A lower bound worked in full for nitrosoketene (C₂HNO₂), (4e, 4o)

The model geometry is planar Cs, with these bond lengths in Å: C1–O1 1.15; C1–C2 1.33; C2–N 1.37; N–O2 1.21; C2–H 1.08. Angles: N–C2–C1 123°, O1–C1–C2 165°, O2–N–C2 125°, H–C2–C1 124°. Dihedrals: N–C2–C1–O1 0°, O2–N–C2–C1 0°. H is the Coulomb Hamiltonian of 4 electrons in the 4 natural orbitals of a ¹A′ CASSCF/def2-SVP solution, with 16 inner orbitals (14 a′, 2 a″) kept full.

Orbitals (Cs labels; main atomic weights):
1 (a′): σ(N–O2); O2 2p 55%, N 2p 38%
2 (a″): π(N–O2); O2 2p 61%, N 2p 37%
3 (a″): π*(N–O2); N 2p 53%, O2 2p 38%
4 (a′): σ*(N–O2); N 2p 33%, O2 2p 32%, N 2s 17%

With E_pq = Σ_σ a†_pσ a_qσ, and leaving out the constant energy of the nuclei and inner orbitals, H = Σ h_pq E_pq + ½ Σ (pq|rs)(E_pq E_rs − δ_qr E_ps). The integrals below, rounded to whole millihartrees (mEh), define this finite model, whose lower bounds say nothing about the continuum. Those not related to them by permutation symmetry are zero.
h₁₁ = −2919, h₂₂ = −2342, h₃₃ = −1966, h₄₄ = −1798, h₁₄ = −135, h₂₃ = −208
(11|11) = 799, (22|22) = 585, (33|33) = 619, (44|44) = 870, (11|22) = 613, (11|33) = 614, (11|44) = 808, (22|33) = 583, (22|44) = 641, (33|44) = 665
(12|12) = 40, (13|13) = 20, (14|14) = 220, (23|23) = 197, (24|24) = 34, (34|34) = 47
(11|14) = 35, (11|23) = 57, (12|13) = −2, (12|24) = 3, (12|34) = 38, (13|24) = 23, (13|34) = −5, (14|22) = 52, (14|23) = 166, (14|33) = 16, (14|44) = 35, (22|23) = 83, (23|33) = 40, (23|44) = 55

Enclose its lowest singlet energy E by a trial state and a certificate short enough to check.

Energy bounds are rounded outwards (lower ones down, upper ones up), and floors on eigenvalues and the certificate's constant are rounded down. Gaps come from the printed energies.

The determinant Φ with occupations |2200⟩ has E₀ = 2h₁₁ + 2h₂₂ + (11|11) + (22|22) + 4(11|22) − 2(12|12) = −6766. These orthogonal functions have its spin:
E₃₂E₄₁Φ, with squared norm 4 and coupling to Φ −2(13|24) + 4(14|23) = 618
E₃₂²Φ/2, with coupling to Φ (23|23) = 197, lies −2h₂₂ + 2h₃₃ − (22|22) + (33|33) − 4(11|22) + 4(11|33) + 2(12|12) − 2(13|13) = 830 above it
E₄₁²Φ/2, with coupling to Φ (14|14) = 220
E₃₁²E₄₂²Φ/4, with coupling to Φ 0
On Φ and these, H − E₀ has the lower triangle [0; 618, 8046; 197, 588, 830; 220, 588, 0, 2437; 0, 618, 220, 197, 3293]. The coefficients 1, −0.06, −0.18, −0.08, 0.03 give E ≤ −6766 − 93.0627/1.0541 ≤ −6854.28. Full CI, which is numerically exact, gives E ≤ −6857.372, so the correlation energy E₀ − E is 91.372 mEh.

On 4 electrons, H is a sum over pairs of K = (h + h′)/3 + v, where h and h′ act on the pair's two electrons and v is their repulsion. A singlet has on average 3 singlet and 3 triplet pairs. Each costs at least K's lowest eigenvalue for its spin (the D condition). The normalized pair 11 has 2×(−2919)/3 + 799 = −1147.0, and 12 has (−2919 − 2342)/3 + 613 ± 40. Here are K's blocks, as rounded lower triangles, each with a floor on its eigenvalues that was proved by exact elimination.
Singlet 11, 14, 22, 23, 33, 44: [−1147.0; −14.1, −544.3; 40.0, 4.2, −976.3; −2.8, 61.0, 19.3, −656.0; 20.0, −7.1, 197.0, −41.5, −691.7; 220.0, −14.1, 34.0, 0, 47.0, −328.7] ≥ −1207.7
Singlet 12, 13, 24, 34: [−1100.7; −14.3, −994.3; 10.0, 204.0, −705.0; 189.0, −34.0, −14.3, −542.7] ≥ −1160.5
Triplet 12, 13, 24, 34: [−1180.7; −10.3, −1034.3; −4.0, −128.0, −773.0; −143.0, 24.0, −14.3, −636.7] ≥ −1216.4
Triplet 14, 23: [−984.3; 15.0, −1050.0] ≥ −1053.3
So E ≥ −3×1207.7 − 3×1216.4 = −7272.3, a gap of 454% of the correlation energy.

Holes give the Q condition. The full shell has the Fock elements F₁₁ = −2919 + 799 + 2×613 − 40 + 2×614 − 20 + 2×808 − 220 = 1670, F₂₂ = −2342 + 585 + 2×613 − 40 + 2×583 − 197 + 2×641 − 34 = 1646, F₃₃ = −1966 + 619 + 2×614 − 20 + 2×583 − 197 + 2×665 − 47 = 2113, F₄₄ = −1798 + 870 + 2×808 − 220 + 2×641 − 34 + 2×665 − 47 = 2999, F₁₄ = 73 and F₂₃ = 141, and the energy tr(h + F) = −597. Its 4 holes have −F for h and the same repulsion, and form 3 singlet and 3 triplet pairs.
Singlet 11, 14, 22, 23, 33, 44: [−314.3; 15.1, −528.3; 40.0, 4.2, −512.3; −2.8, 61.0, 50.9, −473.0; 20.0, −7.1, 197.0, −9.9, −789.7; 220.0, 15.1, 34.0, 0, 47.0, −1129.3] ≥ −1189.4
Singlet 12, 13, 24, 34: [−452.3; 8.0, −627.0; 30.7, 204.0, −873.3; 189.0, −13.3, 8.0, −992.0] ≥ −1052.6
Triplet 12, 13, 24, 34: [−532.3; 12.0, −667.0; −24.7, −128.0, −941.3; −143.0, 3.3, 8.0, −1086.0] ≥ −1121.0
Triplet 14, 23: [−968.3; 15.0, −867.0] ≥ −970.6
So E ≥ −597 − 3×1189.4 − 3×1121.0 = −7528.2, a gap of 734%.

Subtracting squares first does better. Let γ_pq = ⟨E_pq⟩ and Γ_pq,rs = Σ_στ ⟨a†_pσ a†_qτ a_sτ a_rσ⟩ = Γ_qp,sr = Γ_rs,pq in a real state, so that ⟨H⟩ = Σ h_pq γ_pq + ½ Σ (pr|qs) Γ_pq,rs. ‖B‖² is ⟨B†B⟩ summed over any spin components, P†_pq = a†_p↑a†_q↓ + a†_q↑a†_p↓ (one term if p = q), and σ_pq = a†_p σ a_q with Pauli's matrices.
s₁ = ‖E₂₃ + 0.86E₁₄ + 0.3E₃₂ + 0.19E₄₁‖² = 0.0361γ₁₁ + 0.09γ₂₂ + γ₃₃ + 0.7396γ₄₄ + 0.7757Γ₁₄,₄₁ + 1.09Γ₂₃,₃₂ + 0.3268Γ₁₁,₄₄ + 0.896Γ₁₂,₄₃ + 1.834Γ₁₃,₄₂ + 0.6Γ₂₂,₃₃
s₂ = ‖σ₄₄ + 0.78σ₁₁ + 0.51σ₃₃ + 0.03σ₁₄‖² = 1.8252γ₁₁ + 0.7803γ₃₃ + 3.0027γ₄₄ + 0.1404γ₁₄ − 1.8252Γ₁₁,₁₁ − 0.7956Γ₁₃,₁₃ − 1.5912Γ₁₃,₃₁ − 1.5618Γ₁₄,₁₄ − 3.1209Γ₁₄,₄₁ − 0.7803Γ₃₃,₃₃ − 1.02Γ₃₄,₃₄ − 2.04Γ₃₄,₄₃ − 3Γ₄₄,₄₄ − 0.1404Γ₁₁,₁₄ − 0.0612Γ₁₃,₃₄ − 0.0306Γ₁₃,₄₃ − 0.18Γ₁₄,₄₄
s₃ = ‖P†₁₁ + 0.15P†₂₂ + 0.1P†₄₄ + 0.05P†₃₃‖² = 1.035 − γ₁₁ − 0.0225γ₂₂ − 0.0025γ₃₃ − 0.01γ₄₄ + 0.5Γ₁₁,₁₁ + 0.01125Γ₂₂,₂₂ + 0.00125Γ₃₃,₃₃ + 0.005Γ₄₄,₄₄ + 0.15Γ₁₁,₂₂ + 0.05Γ₁₁,₃₃ + 0.1Γ₁₁,₄₄ + 0.0075Γ₂₂,₃₃ + 0.015Γ₂₂,₄₄ + 0.005Γ₃₃,₄₄
s₄ = ‖E₁₄ + 0.13E₃₂ + 0.09E₄₁ − 0.06E₃₃‖² = 0.0081γ₁₁ + 0.0169γ₂₂ + 0.0036γ₃₃ + γ₄₄ − 0.0156γ₂₃ + 1.0081Γ₁₄,₄₁ + 0.0169Γ₂₃,₃₂ + 0.0036Γ₃₃,₃₃ + 0.18Γ₁₁,₄₄ + 0.26Γ₁₂,₄₃ + 0.0234Γ₁₃,₄₂ − 0.1308Γ₁₃,₄₃ − 0.0156Γ₂₃,₃₃
s₅ = ‖P†₂₂ + 0.23P†₂₃ + 0.2P†₃₃‖² = 1.1458 − 1.0529γ₂₂ − 0.0929γ₃₃ − 0.552γ₂₃ + 0.5Γ₂₂,₂₂ + 0.0529Γ₂₃,₂₃ + 0.0529Γ₂₃,₃₂ + 0.02Γ₃₃,₃₃ + 0.46Γ₂₂,₂₃ + 0.2Γ₂₂,₃₃ + 0.092Γ₂₃,₃₃
s₆ = ‖E₁₃ − 0.03E₂₁‖² = 0.0009γ₁₁ + γ₃₃ + 0.0009Γ₁₂,₂₁ + Γ₁₃,₃₁ − 0.06Γ₁₁,₂₃
s₇ = ‖σ₃₃ − 0.9σ₁₄ − 0.58σ₁₁ − 0.03σ₄₄‖² = 1.0092γ₁₁ + 3γ₃₃ + 2.4327γ₄₄ + 3.132γ₁₄ − 1.0092Γ₁₁,₁₁ + 1.16Γ₁₃,₁₃ + 2.32Γ₁₃,₃₁ − 1.6548Γ₁₄,₁₄ − 0.8796Γ₁₄,₄₁ − 3Γ₃₃,₃₃ + 0.06Γ₃₄,₃₄ + 0.12Γ₃₄,₄₃ − 0.0027Γ₄₄,₄₄ − 3.132Γ₁₁,₁₄ + 3.6Γ₁₃,₃₄ + 1.8Γ₁₃,₄₃ − 0.162Γ₁₄,₄₄
s₈ = ‖P†₂₂ + 0.19P†₃₃ − 0.16P†₁₁ + 0.02P†₄₄‖² = 1.0621 − 0.0256γ₁₁ − γ₂₂ − 0.0361γ₃₃ − 0.0004γ₄₄ + 0.0128Γ₁₁,₁₁ + 0.5Γ₂₂,₂₂ + 0.01805Γ₃₃,₃₃ + 0.0002Γ₄₄,₄₄ − 0.16Γ₁₁,₂₂ − 0.0304Γ₁₁,₃₃ − 0.0032Γ₁₁,₄₄ + 0.19Γ₂₂,₃₃ + 0.02Γ₂₂,₄₄ + 0.0038Γ₃₃,₄₄

In ⟨H⟩ − 204s₁ − 79.2s₂ − 253s₃ − 397s₄ − 110.1s₅ − 109.5s₆ − 6.9s₇ − 9s₈, these coefficients change:
constant: −1.035×253 − 1.1458×110.1 − 1.0621×9 ≥ −397.57
γ₁₁: −2919 − 0.0361×204 − 1.8252×79.2 + 253 − 0.0081×397 − 0.0009×109.5 − 1.0092×6.9 + 0.0256×9 ≈ −2827.97
γ₂₂: −2342 − 0.09×204 + 0.0225×253 − 0.0169×397 + 1.0529×110.1 + 9 ≈ −2236.45
γ₃₃: −1966 − 204 − 0.7803×79.2 + 0.0025×253 − 0.0036×397 + 0.0929×110.1 − 109.5 − 3×6.9 + 0.0361×9 ≈ −2352.24
γ₄₄: −1798 − 0.7396×204 − 3.0027×79.2 + 0.01×253 − 397 − 2.4327×6.9 + 0.0004×9 ≈ −2597.94
γ₁₄: −270 − 0.1404×79.2 − 3.132×6.9 ≈ −302.73
γ₂₃: −416 + 0.0156×397 + 0.552×110.1 ≈ −349.03
Γ₁₁,₁₁: 399.5 + 1.8252×79.2 − 0.5×253 + 1.0092×6.9 − 0.0128×9 ≈ 424.4
Γ₁₂,₂₁: 40 − 0.0009×109.5 ≈ 39.9
Γ₁₃,₁₃: 614 + 0.7956×79.2 − 1.16×6.9 ≈ 669.01
Γ₁₃,₃₁: 20 + 1.5912×79.2 − 109.5 − 2.32×6.9 ≈ 20.52
Γ₁₄,₁₄: 808 + 1.5618×79.2 + 1.6548×6.9 ≈ 943.11
Γ₁₄,₄₁: 220 − 0.7757×204 + 3.1209×79.2 − 1.0081×397 + 0.8796×6.9 ≈ −85.21
Γ₂₂,₂₂: 292.5 − 0.01125×253 − 0.5×110.1 − 0.5×9 ≈ 230.1
Γ₂₃,₂₃: 583 − 0.0529×110.1 ≈ 577.18
Γ₂₃,₃₂: 197 − 1.09×204 − 0.0169×397 − 0.0529×110.1 ≈ −37.89
Γ₃₃,₃₃: 309.5 + 0.7803×79.2 − 0.00125×253 − 0.0036×397 − 0.02×110.1 + 3×6.9 − 0.01805×9 ≈ 387.89
Γ₃₄,₃₄: 665 + 1.02×79.2 − 0.06×6.9 = 745.37
Γ₃₄,₄₃: 47 + 2.04×79.2 − 0.12×6.9 = 207.74
Γ₄₄,₄₄: 435 + 3×79.2 − 0.005×253 + 0.0027×6.9 − 0.0002×9 ≈ 671.35
Γ₁₁,₁₄: 70 + 0.1404×79.2 + 3.132×6.9 ≈ 102.73
Γ₁₁,₂₂: 40 − 0.15×253 + 0.16×9 = 3.49
Γ₁₁,₂₃: −4 + 0.06×109.5 = 2.57
Γ₁₁,₃₃: 20 − 0.05×253 + 0.0304×9 ≈ 7.62
Γ₁₁,₄₄: 220 − 0.3268×204 − 0.1×253 − 0.18×397 + 0.0032×9 ≈ 56.6
Γ₁₂,₄₃: 332 − 0.896×204 − 0.26×397 ≈ 46
Γ₁₃,₃₄: −10 + 0.0612×79.2 − 3.6×6.9 ≈ −29.99
Γ₁₃,₄₂: 332 − 1.834×204 − 0.0234×397 ≈ −51.43
Γ₁₃,₄₃: 32 + 0.0306×79.2 + 0.1308×397 − 1.8×6.9 ≈ 73.93
Γ₁₄,₄₄: 70 + 0.18×79.2 + 0.162×6.9 ≈ 85.37
Γ₂₂,₂₃: 166 − 0.46×110.1 ≈ 115.35
Γ₂₂,₃₃: 197 − 0.6×204 − 0.0075×253 − 0.2×110.1 − 0.19×9 ≈ 48.97
Γ₂₂,₄₄: 34 − 0.015×253 − 0.02×9 ≈ 30.03
Γ₂₃,₃₃: 80 + 0.0156×397 − 0.092×110.1 ≈ 76.06
Γ₃₃,₄₄: 47 − 0.005×253 − 0.0038×9 ≈ 45.7
Sharing each, unrounded, among its equal moments gives new integrals, and a new K.
Singlet 11, 14, 22, 23, 33, 44: [−1036.50; 1.29, −950.74; 3.49, 4.24, −1030.76; 1.82, 61.00, −0.70, −990.28; 7.62, −7.07, 48.97, −28.48, −792.38; 56.60, −10.99, 30.03, 0, 45.70, −389.26] ≥ −1041.61
Singlet 12, 13, 24, 34: [−1035.24; −3.17, −1037.21; 4.54, 12.29, −936.47; 46.00, −28.49, −3.17, −696.95] ≥ −1041.62
Triplet 12, 13, 24, 34: [−1115.04; 0.83, −1078.24; 1.46, 63.71, −1004.47; 0.00, −1.51, −3.17, −1112.43] ≥ −1115.07
Triplet 14, 23: [−780.31; 15.00, −914.50] ≥ −916.16
So E ≥ −397.57 − 3×1041.62 − 3×1115.07 = −6867.64, a gap of 11%, and with the short trial state −6867.64 ≤ E ≤ −6854.28.

What each square buys, with the weights optimized afresh each time:
square | E ≥ with those up to it | E ≥ with all but it
s₁ | −7139 | −7026.5
s₂ | −7036.1 | −7087
s₃ | −6988.2 | −6952.6
s₄ | −6944.8 | −6927.1
s₅ | −6904.8 | −6902.8
s₆ | −6877.5 | −6896.0
s₇ | −6869.6 | −6876.6
s₈ | −6867.5 | −6869.6

A semidefinite program over all squares of aa, a†a† and a†a (DQG) certifies −6859.85 (a gap of 2.7%, in 0.03 s). Adding T1 and T2′, the sums of two squares of cubic operators whose three-electron terms cancel, gives −6857.499 (a gap of 0.14%, in 0.08 s).